Two bosons and an impurity in a one-dimensional trap

Two identical bosons A of mass 1 and an atom B of mass 2 move on a continuous line, each in a harmonic trap with ħ = ω = 1. Pairs repel by gδ(x − x′), with g(AA) = 10 and g(AB) = 3. E is the second level of odd parity of the internal motion, without the centre of mass's ½.

Bounds are rounded outwards (lower ones down, upper ones up). Gaps come from the printed numbers.

In mass-scaled coordinates this is a plane oscillator, where a pair of reduced mass μ makes a δ line of strength γ = g√μ: 10√(1/2) = 7.0711 for AA and 3√(2/3) = 2.4495 for AB. Each ordering fills a wedge of angle φ, with cos²φ = (1/2) × (2/3)/1² = 1/3 (54.736°) for AAB and cos²φ = (2/3) × (2/3)/2² = 1/9 (70.529°) for ABA. Free levels are 2, 4, 4, 6, 6, 6, 8, 8, …, and hard cores on all three pairs give 1 + 360°/70.529° in ABA, so 4 ≤ E ≤ 6.105.

In the free states with (3, 0) and (1, 2) quanta along and across AA, √π V = 7.0711 × [[1, 0], [0, 1/2]] + 2 × 2.4495 × [[7/27, −0.0642], [−0.0642, 11/18]] ≈ [[8.341, −0.315], [−0.315, 6.529]], with eigenvalues 6.476 and 8.394, so first order estimates 4 + 6.476/√π = 7.654, beyond even the hard-core value.

Weinstein weakens each line by letting it act on only n Hermite modes. With G their free resolvent, each negative eigenvalue of 1/γ + G(ε) is a level lifted above ε. Take ε = 4.59 and the mode x exp(−x²/2), which leaves 3.09 for the motion across. On one line G = Γ(−1.295)/2Γ(−0.795) = −0.30016. Between lines whose directions differ by θ, √π G = Σⱼ C(2j, j) 4⁻ʲ cos²ʲ⁻¹θ (cos²θ − 2j sin²θ)/(2j + 2 − ε):
AA and AB, θ = 54.736°: √(1/3) × [−1/2.59 + (1/2)/0.59 − (7/24)/1.41 − (55/432)/3.41 − (175/3456)/5.41 + …], so the whole series gives G = 0.06649
AB and the other AB, θ = 180° − 70.529°: −√(1/9) × [−1/2.59 + (5/6)/0.59 − (31/216)/1.41 − (235/11664)/3.41 − 0.00263/5.41 + …], so G = −0.17266.
On AA and the normalized sum of the AB modes (whose coupling to AA gains √2), 1/γ + G = [[0.14142 − 0.30016, 0.09403], [0.09403, 0.40825 − 0.30016 − 0.17266]], with eigenvalues −0.217 and −0.0065. Of three free levels under 4.59, one can stay, so E ≥ 4.59. At 4.64, [[−0.110, 0.063], [0.063, 0.004]] lifts one of three, too few.

Rayleigh–Ritz with polynomials in each wedge's polar coordinates gives upper bounds. Gaps are relative to the shift from 4, about 1.42.
n | trial functions | lower | upper | gap | time
1 | hard cores | 4.59 | 6.11 | 107% | 60 ms
2 | 12 | 5.31 | 6.07 | 54% | 70 ms
4 | 40 | 5.4165 | 5.4178 | 0.092% | 80 ms
8 | 84 | 5.417216 | 5.417279 | 0.0044% | 0.11 s
16 | 180 | 5.4172706 | 5.4172787 | 0.00057% | 0.20 s
32 | 288 | 5.4172774 | 5.4172787 | 9.2×10⁻⁵% | 0.46 s
So 5.4172774 ≤ E ≤ 5.4172787. Eight modes give 4.354 without AA (whose trial ⟨V⟩ is 0.075) and 4.777 without AB (whose trial ⟨V⟩ is 0.401).

The same methods enclose the other low levels of this symmetry.
level | free | bounds (lower at n = 8) | all cores hard
lowest | 2 | [3.627685, 3.627774] | 1 + 180°/54.736° ≈ 4.289 in AAB
third | 4 | [5.56291, 5.56326] | 3 + 180°/54.736° ≈ 6.289 in AAB
fourth | 6 | [6.921593, 6.921594] | 1 + 360°/54.736° ≈ 7.577 in AAB
fifth | 6 | [7.36142, 7.36173] | 3 + 360°/70.529° ≈ 8.104 in ABA
sixth | 6 | [7.50778, 7.50867] | 5 + 180°/54.736° ≈ 8.289 in AAB

Scaling all couplings:
g(AA), g(AB) | lower at n = 16 | upper
1, 0.3 | 4.3340289 | 4.3340297
5, 1.5 | 5.0746309 | 5.0746369
20, 6 | 5.7099186 | 5.7099229
100, 30 | 6.0225161 | 6.0225163